Which of P, Q, G, T1 and T2 are needed: 6 electrons in 6 orbitals of triplet cyanogen with its C3–N4 bond stretched to 1.35 Å

Triplet cyanogen (C₂N₂, SMILES N#CC#N, with its heavy atoms numbered from the left), with its C3–N4 bond stretched from 1.18 to 1.35 Å. It lies in the xy plane. We keep 6 electrons in 6 localized ROHF/6-31G orbitals of the triplet, and freeze the other 20. Filled in the mean field: 1 = sp(N4), 2 = πz(C3–N4). Half filled: 3 = p(N1) + sp(C3), 4 = p(N4). Empty: 5 = πz*(C3–N4), 6 = σ*(C3–N4).

H = Σ h_pq E_pq + ½ Σ (pq|rs)(E_pq E_rs − δ_qr E_ps), where E_pq = a_p†a_q + b_p†b_q, and a and b annihilate up and down electrons. Our bounds are for this finite model, defined by these rounded integrals, with h_pq = h_qp, (pq|rs) = (qp|rs) = (rs|pq) and all others zero. Repulsion integrals under 4 were replaced by their mean field. All energies are in millihartree.
h11 = −3269, h22 = −2694, h33 = −2057, h44 = −2988, h55 = −2437, h66 = −2340, h13 = −26, h14 = 3, h16 = 28, h25 = 393, h34 = 129, h36 = −160, h46 = 17
(11|11) = 757, (11|22) = 469, (11|33) = 265, (11|44) = 649, (11|55) = 477, (11|66) = 520, (22|22) = 477, (22|33) = 377, (22|44) = 478, (22|55) = 490, (22|66) = 523, (33|33) = 543, (33|44) = 300, (33|55) = 419, (33|66) = 443, (44|44) = 697, (44|55) = 479, (44|66) = 565, (55|55) = 526, (55|66) = 549, (66|66) = 697
(12|12) = 53, (13|13) = 6, (14|14) = 110, (15|15) = 61, (16|16) = 44, (23|23) = 16, (24|24) = 19, (25|25) = 159, (26|26) = 28, (34|34) = 4, (35|35) = 24, (36|36) = 33, (45|45) = 17, (46|46) = 32, (56|56) = 41
(11|13) = 35, (11|14) = 8, (11|16) = 56, (11|25) = −181, (11|34) = −5, (11|36) = 49, (11|46) = −16, (22|16) = −30, (22|25) = −36, (22|34) = −8, (22|36) = 20, (33|13) = −25, (33|14) = −4, (33|16) = −42, (33|25) = 101, (33|36) = −12, (33|46) = 6, (44|13) = 16, (44|14) = −7, (44|16) = −9, (44|25) = −150, (44|34) = −10, (44|36) = 47, (44|46) = −7, (55|16) = −30, (55|25) = −12, (55|34) = −4, (55|36) = 14, (66|14) = 5, (66|16) = −50, (66|25) = −31, (66|34) = −14, (66|36) = 23
(12|15) = −55, (12|26) = −13, (12|56) = 14, (13|16) = 13, (13|25) = −18, (14|16) = −8, (14|36) = −4, (14|46) = −27, (15|23) = −4, (15|26) = 7, (15|35) = −5, (15|56) = −22, (16|25) = −22, (23|26) = 6, (23|35) = 18, (24|45) = −17, (25|36) = −31, (25|46) = 8, (26|35) = 4, (34|46) = 5, (35|56) = 11

We want the energy E of the lowest triplet to within 10. In which order should the standard conditions be added, and which make others redundant? The variational 2-RDM (two-electron reduced density matrix) lower bound, or bootstrap, is a semidefinite program. Its unknowns are the one- and two-body moments (expectation values), and it minimizes ⟨H⟩ under conditions that the true state meets. The moments that it finds, the minimizer, need not be those of any state. They can be taken real, and averaged over spin rotations and the changes of orbitals' signs that leave H unchanged. For an open shell, averaging over rotations makes the program smaller but the bound weaker. They obey the sum rules ⟨N⟩ = 6, ⟨E_pq N⟩ = 6⟨E_pq⟩ and ⟨S²⟩ = 2. The usual conditions are ⟨O†O⟩ ≥ 0 for every O that removes two electrons (the P condition), adds two (Q) or moves one (G), and each splits into a singlet and a triplet block by the spin of O. We start with P alone. We leave aside doublet T2, which is by far the largest block. At each step we try several further conditions, and keep the cheapest that meets the target, or else the cheapest that gains at least three quarters as much as the best.

For orbital 1, say, α1 = a1†a1, β1 = b1†b1, α1′ = 1 − α1, n1 = E11, m1 = 2 − n1, q1 = n1 − 1, S1 is its spin, and z1, s1 and d1 project on zero, single and double occupation. A configuration lists the number of electrons in each orbital. The upper bound comes from a trial state, here the lowest triplet eigenvector, at −10334.043. Its main configurations, with their weights rounded down, are 221100 89.2%, 211110 4.8%, 201120 4.5%, 212010 0.37%, 210210 0.36%, 121101 0.11%. Numbers are computed in floating point unless they are called proved. Proved bounds are rounded outwards. Unproved energies and gains can be off by 1 in their last digit, as we round them so that they add up. Working uses the printed numbers, an expectation value given without working uses the unrounded moments, and a 0 may be a small number rounded.

Step 1. P alone gives −12211.900, which leaves a gap of 1877.857. We show a few of the moments, rounded, in units of 10⁻³. We mostly pick ones that differ a lot from the trial state's, or that a test below depends on.
moment | meaning | trial state | minimizer
q3 | excess electrons in orbital 3 | 0 | 1875
s3 | orbital 3 singly occupied | 991 | 2790
z1 | sp(N4) empty | 2 | −1791
m1q3 | holes in sp(N4) times excess electrons in orbital 3 | 1 | −7386
S1·S3 | spin correlation of sp(N4) and orbital 3 | 0 | −1118
E31 | an electron from sp(N4) to orbital 3 | −11 | −142
E61 | an electron from sp(N4) to σ*(C3–N4) | −2 | 313
Against the trial state, the minimizer changes the terms of H that move no electrons by −1613.38. Among the others, it saves most on moving an electron from sp(N4) to orbital 3 (−118.74), then an electron from sp(N4) to σ*(C3–N4) (−102.72), then an electron from orbital 3 to p(N4) (−84.66).

To find the numbered tests, we scan thousands of simple inequalities at the minimizer, and pick a few that it breaks, favouring short ones with a large estimated gain.

(1) An orbital that is empty or doubly occupied acts as a spin ½ (Anderson's pseudospin), which adding a pair flips. W = ¼[(n1 − 1)(n3 − 1) − (E13² + E31²)] is a product of the pseudospins of sp(N4) and orbital 3. It is ¼ or −¾ if neither is singly occupied, and otherwise 0. So W ≤ ¼(1 − s1).
⟨¼(1 − s1) − W⟩ = ⟨¼ − ¼ m1 − ¼ q3 + ½ z1 + ¼ m1q3 + ½ E31²⟩ = 250 − ¼(−989) − ¼(1875) + ½(−1791) + ¼(−7386) + ½(−183) = −2805, which is impossible. The trial state gives 249.

Erdahl's T1 condition is ⟨O†O + OO†⟩ ≥ 0 for any sum O of products of three annihilators. The three-body terms cancel. T2 is like T1, but for products of a creator followed by two annihilators. Doublet or quartet limits O to that spin.
A condition's cost is its number of Lagrange multipliers: one for an equation or inequality, and r(r + 1)/2 for each spin block with r rows, which makes 2034 for P, Q and G. Its least eigenvalue is that of its matrix at the current minimizer, in the moments' units, with a row for each distinct product of operators. Its gain is the rise in the bound when we add it and solve again.
condition | cost | least eigenvalue | gain
singlet Q | 231 | −1986 | 1339.587
triplet Q | 120 | −580 | 813.724
singlet G | 666 | −5924 | 1802.522
triplet G | 666 | −2666 | 1117.979
doublet T1 | 2485 | −1990 | 1539.391
quartet T1 | 210 | −584 | 751.762
quartet T2 | 4095 | −2676 | 1318.595
We keep singlet G, and the gap falls to 75.335.

Step 2.
moment | meaning | trial state | minimizer
z2 | πz(C3–N4) empty | 46 | −47
S2·S4 | spin correlation of πz(C3–N4) and p(N4) | 2 | 125
S3·S4 | spin correlation of orbital 3 and p(N4) | 199 | −21
E43 | an electron from orbital 3 to p(N4) | −38 | −340
E41² | a pair from sp(N4) to p(N4) | −1 | −279

(2) This tests a diagonal element of T1 on πz(C3–N4) and πz*(C3–N4), with u = a2b2a5, writing (u,v) for ⟨u†v + vu†⟩.
(u,u) = ⟨α2β2α5 + α2′β2′α5′⟩ = ⟨½ n5 + z2 − ½ m2n5⟩ = ½(150) + (−47) − ½(283) = −113.5, which is impossible. The trial state gives 1.4.

T2′ extends T2 by letting each of its two squares add its own single annihilators, on any of the same orbitals, to O.
(3) This tests the amplitude for moving a pair from sp(N4) to p(N4) with the T2′ operators u = b1†a4b4 and v = β1′a1.
(u,u) = ⟨β1′α4β4 + β1α4′β4′⟩ = ⟨½ − ½ q4 − ½ s4 + ½ m1q4⟩ = 500 − ½(166) − ½(845) + ½(24) = 6.5
(v,v) = ⟨α1β1′ + α1′β1′⟩ = ⟨½ m1⟩ = ½(49) = 24.5
(u,v) = ⟨a4†b4†b1a1⟩ = ⟨½ E41²⟩ = ½(−279) = −139.5
For O = u + v, (O,O) = 6.5 + 24.5 + 2(−139.5) = −248, which is impossible. The trial state gives 6.4.

condition | cost | least eigenvalue | gain
singlet Q | 231 | −190 | 43.111
triplet Q | 120 | −13 | 0.159
triplet G | 666 | −42 | 5.382
doublet T1 | 2485 | −189 | 52.640
quartet T1 | 210 | −15 | 0.414
quartet T2 | 4095 | −91 | 6.853
The last addition has cut the gain of triplet Q from 813.724 to 0.159. We keep singlet Q, and the gap falls to 32.224.

Step 3.
moment | meaning | trial state | minimizer
m2 | holes in πz(C3–N4) | 150 | 404
z1 | sp(N4) empty | 2 | 15
S2·S4 | spin correlation of πz(C3–N4) and p(N4) | 2 | 85
S3·S4 | spin correlation of orbital 3 and p(N4) | 199 | −144
E43 | an electron from orbital 3 to p(N4) | −38 | −428

(4) This tests the spins and occupations of sp(N4) with the G operators u = α1′ and v = β1′.
⟨u†u⟩ = ⟨α1′⟩ = ⟨½ m1⟩ = ½(−7) = −3.5, which is already impossible
⟨v†v⟩ = ⟨β1′⟩ = ⟨½ m1⟩ = ½(−7) = −3.5, which is already impossible
⟨u†v⟩ = ⟨α1′β1′⟩ = ⟨z1⟩ = 15
For O = u − v, ⟨O†O⟩ = −3.5 + (−3.5) − 2(15) = −37, which is impossible. The trial state gives 3.

(5) This tests the amplitude for moving two electrons from πz(C3–N4) and p(N4) to orbital 3 and πz*(C3–N4) with the T1 operators u = a2b4a5, v = b2a4a5 and w = a3a5b5.
(u,u) = ⟨α2β4α5 + α2′β4′α5′⟩ = ⟨¼ m2 + ¼ n5 − ¼ m2q4 − ¼ m2n5 + ¼ q4n5 − ⅓ S2·S4 + ⅓ S2·S5 − ⅓ S4·S5⟩ = 33
(v,v) = ⟨β2α4α5 + β2′α4′α5′⟩ = ⟨¼ m2 + ¼ n5 − ¼ m2q4 − ¼ m2n5 + ¼ q4n5 − ⅓ S2·S4 − ⅓ S2·S5 + ⅓ S4·S5⟩ = 48
(w,w) = ⟨α3α5β5 + α3′α5′β5′⟩ = ⟨½ − ½ q3 − ½ n5 + d5 + ½ q3n5⟩ = 367
(u,v) = ⟨−a2†b4†b2a4⟩ = ⟨⅔ S2·S4⟩ = 57
(u,w) = ⟨−a3†b5†b4a2⟩ = ⟨−⅓ E32E54 − ⅙ E52E34⟩ = −17
(v,w) = ⟨a3†b5†b2a4⟩ = ⟨⅙ E32E54 + ⅓ E52E34⟩ = 46
For O = 4u − 4v + w, (O,O) = 16(33) + 16(48) + 367 − 32(57) + 8(−17) − 8(46) = −665, which is impossible. The trial state gives 1067.

condition | cost | least eigenvalue | gain
triplet Q | 120 | −8.2 | 1.528
triplet G | 666 | −22 | 3.312
doublet T1 | 2485 | −29 | 11.800
quartet T1 | 210 | −11 | 2.555
quartet T2 | 4095 | −28 | 4.134
The last addition has raised the gain of triplet Q from 0.159 to 1.528. We keep doublet T1, and the gap falls to 20.424.

Step 4.
moment | meaning | trial state | minimizer
m2 | holes in πz(C3–N4) | 150 | 411
z1 | sp(N4) empty | 2 | 7
m1q4 | holes in sp(N4) times excess electrons in p(N4) | 0 | 9
S3·S4 | spin correlation of orbital 3 and p(N4) | 199 | −256
E43 | an electron from orbital 3 to p(N4) | −38 | −531
Against the trial state, the minimizer changes the terms of H that move no electrons by +87.13. Among the others, it saves most on moving an electron from orbital 3 to p(N4) (−96.99).

(6) The spin of πz(C3–N4) can couple to sp(N4) only while that holds one electron, and S1·S2 is −¾ in a singlet and ¼ in a triplet. So S1·S2 ≥ −¾ s1.
⟨¾ s1 + S1·S2⟩ = ¾(−8) + (−2) = −8, which is impossible. The trial state gives 2.4.

(7) This tests the spins and occupations of sp(N4) and p(N4) with the Q operators u = a1†b4† and v = b1†a4†.
⟨u†u⟩ = ⟨α1′β4′⟩ = ⟨¼ m1 − ¼ m1q4 − ⅓ S1·S4⟩ = ¼(7) − ¼(9) − ⅓(−3) = 0.5
⟨v†v⟩ = ⟨β1′α4′⟩ = ⟨¼ m1 − ¼ m1q4 − ⅓ S1·S4⟩ = ¼(7) − ¼(9) − ⅓(−3) = 0.5
⟨u†v⟩ = ⟨−a1†b4†b1a4⟩ = ⟨⅔ S1·S4⟩ = ⅔(−3) = −2
For O = u + v, ⟨O†O⟩ = 0.5 + 0.5 + 2(−2) = −3, which is impossible. The trial state gives 2.7.

condition | cost | least eigenvalue | gain
triplet Q | 120 | −2.0 | 0.415
triplet G | 666 | −4.9 | 1.632
quartet T1 | 210 | −2.8 | 0.693
quartet T2 | 4095 | −7.6 | 1.496
We keep triplet G, and the gap falls to 18.792.

In one more step we solve with 3 conditions, but the one that we would keep narrows the gap by under 1%. We stop without it.

The bound falls short of the target.

We are left with singlet P, triplet P, singlet G, singlet Q, doublet T1 and triplet G, which cost 4399 and leave 18.792. For comparison, P, Q and G leave 28.912, and all nine blocks leave 18.607. Adding all of T2′ to those, at a cost of 30201, would leave 16.902.

For the member of the multiplet with Sz = S, which S₊ annihilates, instead of the average over rotations, P, Q and G alone would cost 5772 and leave an energy gap of 1.588.

For the conditions that we kept, the Lagrange multipliers write H as a constant plus terms with nonnegative expectation values (a sum-of-squares certificate, too long to print). Rounding them and the trial state, checking in exact arithmetic and rounding the result outwards proves −10352.836 ≤ E ≤ −10334.042.
Evaluating the certificate in the trial state shows where the remaining gap is, rounded so as to add up: 0.246 in singlet P, 5.136 in singlet G, 0.339 in singlet Q, 12.578 in doublet T1 and 0.493 in triplet G. The other condition has under 0.001.